One electron on the bare nuclei of CH₄FNO (SMILES NC(O)F)

The 8 nuclei of CH₄FNO are fixed by this idealized Z-matrix, in bohr and degrees:
N1
C2 N1 2.7
O3 C2 2.65 N1 108
F4 C2 2.55 N1 108 O3 115
H5 N1 1.9 C2 106 O3 −65
H6 N1 1.9 C2 106 O3 50
H7 C2 2.05 N1 114 H5 175
H8 O3 1.85 C2 102 N1 135
One nonrelativistic electron in ℝ³ has H = −½Δ − Σ Zᵢ/rᵢ in atomic units. We enclose the deepest levels of this ion, CH₄FNO³³⁺.

Bounds are rounded outwards (lower ones down, upper ones up). Percentages come from the printed numbers.

Near a nucleus Z, the other 7 attract by Φ + U₁ + U₂ + …, where the multipole Uₗ has the angular mean square (Mₗrˡ)²/(2l+1), so M₁ is the field. Its 1s level should be near e = −Z²/2 − Φ. Distances are shown rounded, but all sums use them unrounded.
N1: Φ = 6/2.7 + 8/4.33 + 9/4.25 + 2×1/1.9 + 1/3.999 + 1/5.60 ≈ 7.670, so e ≈ −32.170. The fields, 0.82 from C2, 0.50 from F4, 0.43 from O3, 0.28 from H5 and 3 more, combine to M₁ = 1.59; M₂ = 0.339 and M₃ = 0.208.
C2: Φ = 7/2.7 + 8/2.65 + 9/2.55 + 2×1/3.71 + 1/2.05 + 1/3.53 ≈ 10.451, so e ≈ −28.451. The fields, 1.4 from F4, 1.1 from O3, 0.96 from N1, 0.24 from H7 and 3 more, combine to M₁ = 1.17; M₂ = 0.319 and M₃ = 0.427.
O3: Φ = 7/4.33 + 6/2.65 + 9/4.17 + 1/4.71 + 1/4.48 + 1/3.82 + 1/1.85 ≈ 7.277, so e ≈ −39.277. The fields, 0.85 from C2, 0.52 from F4, 0.37 from N1, 0.29 from H8 and 3 more, combine to M₁ = 1.69; M₂ = 0.407 and M₃ = 0.171.
F4: Φ = 7/4.25 + 6/2.55 + 8/4.17 + 1/4.43 + 1/5.82 + 1/3.82 + 1/3.88 ≈ 6.835, so e ≈ −47.335. The fields, 0.92 from C2, 0.46 from O3, 0.39 from N1, 0.068 from H7 and 3 more, combine to M₁ = 1.77; M₂ = 0.473 and M₃ = 0.146.

Cutting space into disjoint balls and their exterior, with Neumann conditions, lowers every level. For a nucleus alone in a ball of radius d, the slopes of hydrogen's regular s and p solutions at Zd give floors, in units of Z²: F (d = 1.1) has its first two levels above −0.501×81 and −0.142×81; O (d = 1) has its first two levels above −0.501×64 and −0.159×64; N (d = 0.8) has its first two levels above −0.503×49 and −0.181×49; C (d = 0.8) has its first two levels above −0.509×36 and −0.193×36; H (d = 0.5) has no level under −3.056. In C2's ball the others attract by at most Σ Z/(distance − 0.8) ≈ 7/1.9 + 8/1.85 + 9/1.75 + 2×1/2.91 + 1/1.25 + 1/2.73, which rounds up to 15.1. The exterior's potential is harmonic, so it is lowest on some ball's surface. For each ball, here are that attraction, the floors under its first two levels, and the floor under the potential on its surface.
ball | others | first | second | surface
N1 | 10.4 | −35.1 | −19.3 | −19.2
C2 | 15.1 | −33.5 | −22.1 | −22.6
O3 | 10.7 | −42.8 | −20.9 | −18.7
F4 | 10.3 | −50.9 | −21.9 | −18.5
H8 (the worst H) | 12.6 | −15.7 | – | −14.6
So at most 4 levels lie under ρ = −22.6, set by C2's surface, and the ground energy is at least −50.9, against −578 for the united atom.

With that count, Temple's lower bound lies about σ²/(−22.6 − e) under the energy of a trial function with variance σ². A plain 1s has σ² ≈ M₁²/Z² + 9M₂²/2Z⁴ + 45M₃²/Z⁶. The factor 1 + Σ Uₗ(1/(lZ²) + r/((l+1)Z)), over l ≤ L, cancels those multipoles and gains about 9M₁²/4Z⁴ + 15M₂²/2Z⁶ + 525M₃²/8Z⁸.
N1: σ² ≈ 1.59²/49 + 0.339²/534 + 0.208²/2614 ≈ 0.052, and with every remainder bounded it is at most 0.052, costing 0.052/9.57 = 0.0054. Polarizing gains 0.0024 + 7.3×10⁻⁶ + 4.9×10⁻⁷, and leaves σ² ≤ 0.00040, 7.2×10⁻⁵, 5.1×10⁻⁵ for L = 1, 2, 3.
C2: σ² ≈ 1.17²/36 + 0.319²/288 + 0.427²/1037 ≈ 0.039, and with every remainder bounded it is at most 0.039, costing 0.039/5.85 = 0.0067. Polarizing gains 0.0024 + 1.6×10⁻⁵ + 7.1×10⁻⁶, and leaves σ² ≤ 0.00056, 0.00030, 7.8×10⁻⁵ for L = 1, 2, 3.
O3: σ² ≈ 1.69²/64 + 0.407²/910 + 0.171²/5825 ≈ 0.045, and with every remainder bounded it is at most 0.045, costing 0.045/16.7 = 0.0027. Polarizing gains 0.0016 + 4.7×10⁻⁶ + 1.1×10⁻⁷, and leaves σ² ≤ 0.00028, 2.7×10⁻⁵, 2.0×10⁻⁵ for L = 1, 2, 3.
F4: σ² ≈ 1.77²/81 + 0.473²/1458 + 0.146²/11810 ≈ 0.039, and with every remainder bounded it is at most 0.039, costing 0.039/24.7 = 0.0016. Polarizing gains 0.0011 + 3.2×10⁻⁶ + 3.2×10⁻⁸, and leaves σ² ≤ 0.00022, 1.2×10⁻⁵, 8.8×10⁻⁶ for L = 1, 2, 3.

Lehmann's method treats the 4 functions together: if (H−λ)(H−ρ) is negative on the span of m of them, m levels lie between λ and ρ. Terms between sites are bounded by Cauchy–Schwarz. This and Ritz's upper bounds take 0.4 s of interval arithmetic. The table has each level's enclosure without polarization, its widths before rounding as L grows, and the best enclosure.
level | near | L=0 | widths at L=1, 2, 3 | best | width/Φ
1 | F4 | [−47.3370, −47.3353] | 9×10⁻⁶, 4×10⁻⁷, 3×10⁻⁷ | [−47.3364740, −47.3364736] | 6×10⁻⁶%
2 | O3 | [−39.2796, −39.2768] | 2×10⁻⁵, 1×10⁻⁶, 1×10⁻⁶ | [−39.278463, −39.278461] | 3×10⁻⁵%
3 | N1 | [−32.1756, −32.1701] | 4×10⁻⁵, 7×10⁻⁶, 5×10⁻⁶ | [−32.172511, −32.172506] | 7×10⁻⁵%
4 | C2 | [−28.4582, −28.4514] | 9×10⁻⁵, 5×10⁻⁵, 1×10⁻⁵ | [−28.45391, −28.45388] | 0.0003%

To more digits C2's e is in [−28.4514971, −28.4514970], so level 4 lies between 0.00238 and 0.00242 below it. The balls' −50.9 was 7.5% too low.